Magnetization curves of an Ising model on the checkerboard lattice, with J₁, J₂, J₂′, J₃ and J₄

The infinite checkerboard lattice consists of the integer points (x, y) with x + y odd, with metric R² = x² + y². Only symmetries that also keep the grid of points with x and y both even count. Each site has a spin σ = ±1, and H = Σ J σᵢσⱼ, counting each pair once, with couplings labelled by symmetry class.

class | R² | example | pairs per site
1 | 2 | (1,0) to (0,1) | 2
2 | 4 | (−1,0) to (1,0) | 1
2′ | 4 | (0,1) to (2,1) | 1
3 | 8 | (−1,0) to (1,2) | 2
4 | 10 | (3,0) to (0,1) | 4

Bound the least energy per site E₀ at each magnetization M from 0 to 1, for (J₁, J₂, J₂′, J₃, J₄) = (8, 4, 1, 3, 1), (10, 3, 2, 2, 1), (20, 6, 17, 13, 9) and (5, 2, 2, 2, 2).

With spatial averages M = ⟨σ⟩ and C = ⟨σᵢσⱼ⟩, the energy per site is E = 2J₁C₁ + J₂C₂ + J₂′C₂′ + 2J₃C₃ + 4J₄C₄. An inequality that holds in every state of a small cluster can be averaged over all the cluster's symmetry images. That makes it a linear constraint on these moments in any configuration, periodic or not. Below, a, b, c, … are the values on a cluster's sites, in order, and brackets give the classes of their pairs. Coexisting domains of two structures attain the chord between their points (M, E). Kanamori's method proves a chord to be E₀ by writing E minus the chord as a sum of nonnegative terms.

For (8, 4, 1, 3, 1), E = 16C₁ + 4C₂ + C₂′ + 6C₃ + 4C₄. A search of periodic cells suggests these structures, with moments (M, C₁, C₂, C₂′, C₃, C₄):
I: σ = −1 only where x ≡ 1 mod 2 (2-site cell); (0, −1, 1, 1, 1, −1); E = −9
II: σ = −1 only at (0,−3), (1,−2), (1,0), (0,1), (2,1), (1,4), (3,4), (0,7), with periods (4,0), (2,10) (20-site cell); (1/5, −1/5, −1/5, 2/5, −3/5, 1/5); E = −32/5
III: σ = −1 only where y ≡ 0 mod 3 (6-site cell); (1/3, −1/3, 1/3, 1/3, −1/3, 1/3); E = −13/3
IV: σ = −1 only where y ≡ 1 mod 4 (4-site cell); (1/2, 0, 0, 1, 0, 0); E = 1
V: σ = −1 only at (1,0), with periods (4,0), (0,4) (8-site 2×2 cell); (3/4, 1/2, 1/2, 1/2, 1/2, 1/2); E = 31/2
VI: σ = +1 everywhere; (1, 1, 1, 1, 1, 1); E = 31

On the straight row a (0,−1), b (1,0), c (2,1) [ab, bc in class 1; ac in 3], ⟨(a+b+c)²⟩ = 3 + 4C₁ + 2C₃ ≥ 1, as the sum is odd, so L₁ = 1 + 2C₁ + C₃ ≥ 0.
On the 4-site cluster a (2,−1), b (−1,0), c (0,1), d (1,2) [bc, cd in 1; ac, bd in 3; ab, ad in 4], ⟨(a+b+c+d−1)²⟩ = 5 − 8M + 4C₁ + 4C₃ + 4C₄ ≥ 1, so L₂ = 1 − 2M + C₁ + C₃ + C₄ ≥ 0.
On the square a (0,−1), b (−1,0), c (1,0), d (0,1) [ab, ac, bd, cd in 1; ad, bc in 2], ⟨(a+b+c+d−1)²⟩ = 5 − 8M + 8C₁ + 4C₂ ≥ 1, so L₃ = 1 − 2M + 2C₁ + C₂ ≥ 0.
On a (1,−2), b (0,−1), c (2,−1), d (−1,0), e (1,0), f (3,0), g (0,1), k (2,1), l (1,2), add these lines, whose means follow the arrows:
  −4(a + e + l) − 6(b + c + d + f + g + k) → −48M
  7(bd + cf + dg + fk) + 4(ab + ac + be + ce + eg + ek + gl + kl) → 60C₁
  6(bg + ck) + 2(de + ef) → 16C₂
  4(bc + gk) → 8C₂′
  4(ad + af + bk + cg + dl + fl) → 24C₃
  3(bf + cd + dk + fg) + 2(ag + ak + bl + cl) → 20C₄
Over 2⁹ states the least sum is −32, so L₄ = 8 − 12M + 15C₁ + 4C₂ + 2C₂′ + 6C₃ + 5C₄ ≥ 0.
Chord I–II is exact, as E − (13M − 9) = (3/2)L₁ + (3/2)L₂ + 2L₃ + (1/2)L₄ ≥ 0.
On (−1,0), (1,2) [in class 3], L₅ = ⟨(1−a)(1−b)⟩ = 1 − 2M + C₃ ≥ 0.
On a (0,−1), b (−1,0), c (1,0), d (0,1), e (2,1), f (1,2) [ab, ac, bd, cd, ce, df, ef in 1; ad, bc in 2; cf, de in 2′; ae, bf in 3; af, be in 4], ⟨(a+b+c+d+e+f−1)²⟩ = 7 − 12M + 14C₁ + 4C₂ + 4C₂′ + 4C₃ + 4C₄ ≥ 1, so L₆ = 3 − 6M + 7C₁ + 2C₂ + 2C₂′ + 2C₃ + 2C₄ ≥ 0.
Chord II–III is exact, as E − ((31/2)M − 19/2) = (7/4)L₁ + 3L₂ + 3L₃ + (1/4)L₅ + (1/2)L₆ ≥ 0.
On (1,0), (0,1) [in class 1], L₇ = ⟨(1−a)(1−b)⟩ = 1 − 2M + C₁ ≥ 0.
On a (2,−1), b (−1,0), c (1,0), d (0,1), e (1,2) [ac, bd, cd, de in 1; bc in 2; ce in 2′; ad, be in 3; ab, ae in 4], ⟨(a+b+c+d+e−2)²⟩ = 9 − 20M + 8C₁ + 2C₂ + 2C₂′ + 4C₃ + 4C₄ ≥ 1, so L₈ = 4 − 10M + 4C₁ + C₂ + C₂′ + 2C₃ + 2C₄ ≥ 0.
Chord III–IV is exact, as E − (32M − 15) = 2L₂ + 3L₃ + 2L₅ + 4L₇ + L₈ ≥ 0.
On (3,0), (0,1) [in class 4], L₉ = ⟨(1−a)(1−b)⟩ = 1 − 2M + C₄ ≥ 0.
On (−1,0), (1,0) [in class 2], L₁₀ = ⟨(1−a)(1−b)⟩ = 1 − 2M + C₂ ≥ 0.
On a (1,−2), b (0,−1), c (2,−1), d (−1,0), e (1,0), f (−2,1), g (0,1), k (2,1), l (−1,2), m (1,2), add:
  −3(a + f) − 6(b + c + d + e + g + k + l + m) → −54M
  ab + ac + bd + be + ce + df + dg + eg + ek + fl + gl + gm + km → 13C₁
  bg + ck + de + lm → 4C₂
  bc + dl + em + gk → 4C₂′
  bk + cg + dm + el → 4C₃
  ag + ak + bl + bm + cd + cm + dk + ef + fm + kl → 10C₄
  cl − af → 0, in a further class 6, with R² = 18
Over 2¹⁰ states the least sum is −23, so L₁₁ = 23 − 54M + 13C₁ + 4C₂ + 4C₂′ + 4C₃ + 10C₄ ≥ 0.
Chord IV–V is exact, as E − (58M − 28) = 5L₅ + (51/4)L₇ + (3/2)L₉ + 3L₁₀ + (1/4)L₁₁ ≥ 0.
On (0,1), (2,1) [in class 2′], L₁₂ = ⟨(1−a)(1−b)⟩ = 1 − 2M + C₂′ ≥ 0.
Chord V–VI is exact, as E − (62M − 31) = 6L₅ + 16L₇ + 4L₉ + 4L₁₀ + L₁₂ ≥ 0.

So in a field, with energy E − hM, M = 0 for 0 < h < 13, M = 1/5 for 13 < h < 31/2, M = 1/3 for 31/2 < h < 32, M = 1/2 for 32 < h < 58, M = 3/4 for 58 < h < 62 and M = 1 for h > 62. A linear program at fixed M also bounds E₀, starting from the range that the one-site moment leaves each term alone (Fréchet's inequalities). The table gives its bound at the M of I, II, III, IV and V as larger clusters are admitted, and the worst gap there, relative to the 9 by which I beats a random arrangement with the same M, which has E = 0.

M | 0 | 1/5 | 1/3 | 1/2 | 3/4 | gap
each term alone (Fréchet) | −31 | −93/5 | −31/3 | 0 | 31/2 | 244%
plus L on ≤ 3 sites | −19 | −69/5 | −31/3 | 0 | 31/2 | 111%
plus L on ≤ 4 sites | −11 | −37/5 | −5 | 0 | 31/2 | 22%
plus L on ≤ 5 sites | −11 | −7 | −13/3 | 1 | 31/2 | 22%
plus L on ≤ 6 sites | −19/2 | −32/5 | −13/3 | 1 | 31/2 | 5.6%
plus L on ≤ 9 sites | −9 | −32/5 | −13/3 | 1 | 31/2 | 0
plus L on ≤ 10 sites | −9 | −32/5 | −13/3 | 1 | 31/2 | 0

For (10, 3, 2, 2, 1), E = 20C₁ + 3C₂ + 2C₂′ + 4C₃ + 4C₄. The candidates are:
I: M = 0, E = −15
III: M = 1/3, E = −5
IV: M = 1/2, E = 2
V: M = 3/4, E = 33/2
VI: M = 1, E = 33

Chord I–III is exact, as E − (30M − 15) = 2L₂ + L₃ + L₆ + 9L₇ ≥ 0.
Chord III–IV is exact, as E − (42M − 19) = L₃ + 10L₇ + 2L₈ ≥ 0.
On a (0,−1), b (2,−1), c (−1,0), d (1,0), e (3,0), f (0,1), g (2,1), k (−1,2), l (1,2), m (0,3), add:
  −3(e + m) − 6(a + b + c + d + f + g + k + l) → −54M
  ac + ad + bd + be + cf + df + dg + eg + fk + fl + gl + km + lm → 13C₁
  af + bg + cd + de + fm + kl → 6C₂
  ab + ck + dl + fg → 4C₂′
  ag + bf + cl + dk → 4C₃
  ae + ak + al + bc + bl + cg + cm + gk → 8C₄
  bk − em → 0, in class 6
Over 2¹⁰ states the least sum is −23, so L₁₃ = 23 − 54M + 13C₁ + 6C₂ + 4C₂′ + 4C₃ + 8C₄ ≥ 0.
Chord IV–V is exact, as E − (58M − 27) = 2L₅ + (27/2)L₇ + (1/2)L₁₃ ≥ 0.
Chord V–VI is exact, as E − (66M − 33) = 4L₅ + 20L₇ + 4L₉ + 3L₁₀ + 2L₁₂ ≥ 0.
So M = 0 for 0 < h < 30, M = 1/3 for 30 < h < 42, M = 1/2 for 42 < h < 58, M = 3/4 for 58 < h < 66 and M = 1 for h > 66. At M = 0 the linear program's bound, with Fréchet's inequalities always kept, drops from −15 to −79/5 without L₆. No other single L matters there.

For (20, 6, 17, 13, 9), E = 40C₁ + 6C₂ + 17C₂′ + 26C₃ + 36C₄. The candidates are:
VII: σ = −1 only at (1,0), (3,0), (0,1), (0,3), with periods (4,0), (0,4) (8-site 2×2 cell); (0, 0, 1, −1, −1, 0); E = −37
VIII: σ = −1 only at (3,0), (0,1), (0,3), with periods (4,0), (0,4) (8-site 2×2 cell); (1/4, 0, 1/2, −1/2, −1/2, 0); E = −37/2
IX: σ = −1 only where y ≡ 0 mod 4 (4-site cell); (1/2, 0, 1, 0, 0, 0); E = 6
V: M = 3/4, E = 125/2
VI: M = 1, E = 125

On the square a (1,0), b (0,1), c (2,1), d (1,2) [ab, ac, bd, cd in 1; ad, bc in 2′], ⟨(a+b+c+d−1)²⟩ = 5 − 8M + 8C₁ + 4C₂′ ≥ 1, so L₁₄ = 1 − 2M + 2C₁ + C₂′ ≥ 0.
On a (0,−1), b (1,0), c (−2,1), d (1,2) [ab in 1; bd in 2′; ac in 3; ad, bc, cd in 4], ⟨(a+b+c+d−1)²⟩ = 5 − 8M + 2C₁ + 2C₂′ + 2C₃ + 6C₄ ≥ 1, so L₁₅ = 2 − 4M + C₁ + C₂′ + C₃ + 3C₄ ≥ 0.
On a (−1,0), b (1,0), c (0,1), d (2,1), e (−1,2), f (1,2) [ac, bc, bd, ce, cf, df in 1; ab, ef in 2; ae, bf, cd in 2′; af, be in 3; ad, de in 4], ⟨(a+b+c+d+e+f−1)²⟩ = 7 − 12M + 12C₁ + 4C₂ + 6C₂′ + 4C₃ + 4C₄ ≥ 1, so L₁₆ = 3 − 6M + 6C₁ + 2C₂ + 3C₂′ + 2C₃ + 2C₄ ≥ 0.
Chord VII–VIII is exact, as E − (74M − 37) = 12L₂ + 2L₅ + 2L₁₄ + 6L₁₅ + 3L₁₆ ≥ 0.
On the sites of L₁₁, add:
  −2(a + f) − 4(c + e + g + k + l + m) − 6(b + d) → −40M
  2(bd + be + dg) + ac + ce + eg + ek + fl + gl + gm + km → 14C₁
  bg + ck + de + lm → 4C₂
  bc + dl + em + gk → 4C₂′
  2(ad + bf + bk + cg + dm + el) → 12C₃
  2(bl + bm + cd + dk) + ag + ak + cm + ef + fm + kl → 14C₄
  cl − af → 0, in class 6
Over 2¹⁰ states the least sum is −16, so L₁₇ = 8 − 20M + 7C₁ + 2C₂ + 2C₂′ + 6C₃ + 7C₄ ≥ 0.
Chord VIII–IX is exact, as E − (98M − 43) = (3/2)L₂ + 2L₅ + (13/2)L₁₄ + (9/2)L₁₅ + 3L₁₇ ≥ 0.
Chord IX–V is exact, as E − (226M − 107) = 20L₅ + (41/2)L₇ + 21L₉ + (3/2)L₁₁ + 11L₁₂ ≥ 0.
Chord V–VI is exact, as E − (250M − 125) = 26L₅ + 40L₇ + 36L₉ + 6L₁₀ + 17L₁₂ ≥ 0.
So M = 0 for 0 < h < 74, M = 1/4 for 74 < h < 98, M = 1/2 for 98 < h < 226, M = 3/4 for 226 < h < 250 and M = 1 for h > 250. At M = 0 the linear program's bound drops from −37 to −77/2 without L₂, −47 without L₁₅ and −40 without L₁₆. No other single L matters there.

For (5, 2, 2, 2, 2), E = 10C₁ + 2C₂ + 2C₂′ + 4C₃ + 8C₄. The candidates are:
I: M = 0, E = −10
X: σ = −1 only at (1,0), (3,0), (3,2), with periods (4,0), (0,4) (8-site 2×2 cell); (1/4, −1/2, 1/2, 1/2, 1/2, −1/2); E = −5
IV: M = 1/2, E = 2
V: M = 3/4, E = 13
VI: M = 1, E = 26

Chord I–X is exact, as E − (20M − 10) = 2L₂ + L₆ + L₇ + 4L₉ ≥ 0.
On the sites of L₁₁, add:
  −2(a + f) − 7(b + c + d + e + g + k + l + m) → −60M
  2(bd + be + ce + dg + eg + ek + gl + gm + km) + ab + ac + df + fl → 22C₁
  2(bg + ck + de + lm) → 8C₂
  2(bc + dl + em + gk) → 8C₂′
  2(bk + cg + dm + el) → 8C₃
  2(bl + bm + cd + cm + dk + kl) + ag + ak + ef + fm → 16C₄
  2cl − 2af → 0, in class 6
Over 2¹⁰ states the least sum is −22, so L₁₈ = 11 − 30M + 11C₁ + 4C₂ + 4C₂′ + 4C₃ + 8C₄ ≥ 0.
Chord X–IV is exact, as E − (28M − 12) = 2L₂ + (5/2)L₇ + 2L₉ + (1/2)L₁₈ ≥ 0.
Chord IV–V is exact, as E − (44M − 20) = 2L₅ + (7/2)L₇ + 3L₉ + (1/2)L₁₁ ≥ 0.
Chord V–VI is exact, as E − (52M − 26) = 4L₅ + 10L₇ + 8L₉ + 2L₁₀ + 2L₁₂ ≥ 0.
So M = 0 for 0 < h < 20, M = 1/4 for 20 < h < 28, M = 1/2 for 28 < h < 44, M = 3/4 for 44 < h < 52 and M = 1 for h > 52.

The searches whose results were kept took 1 s.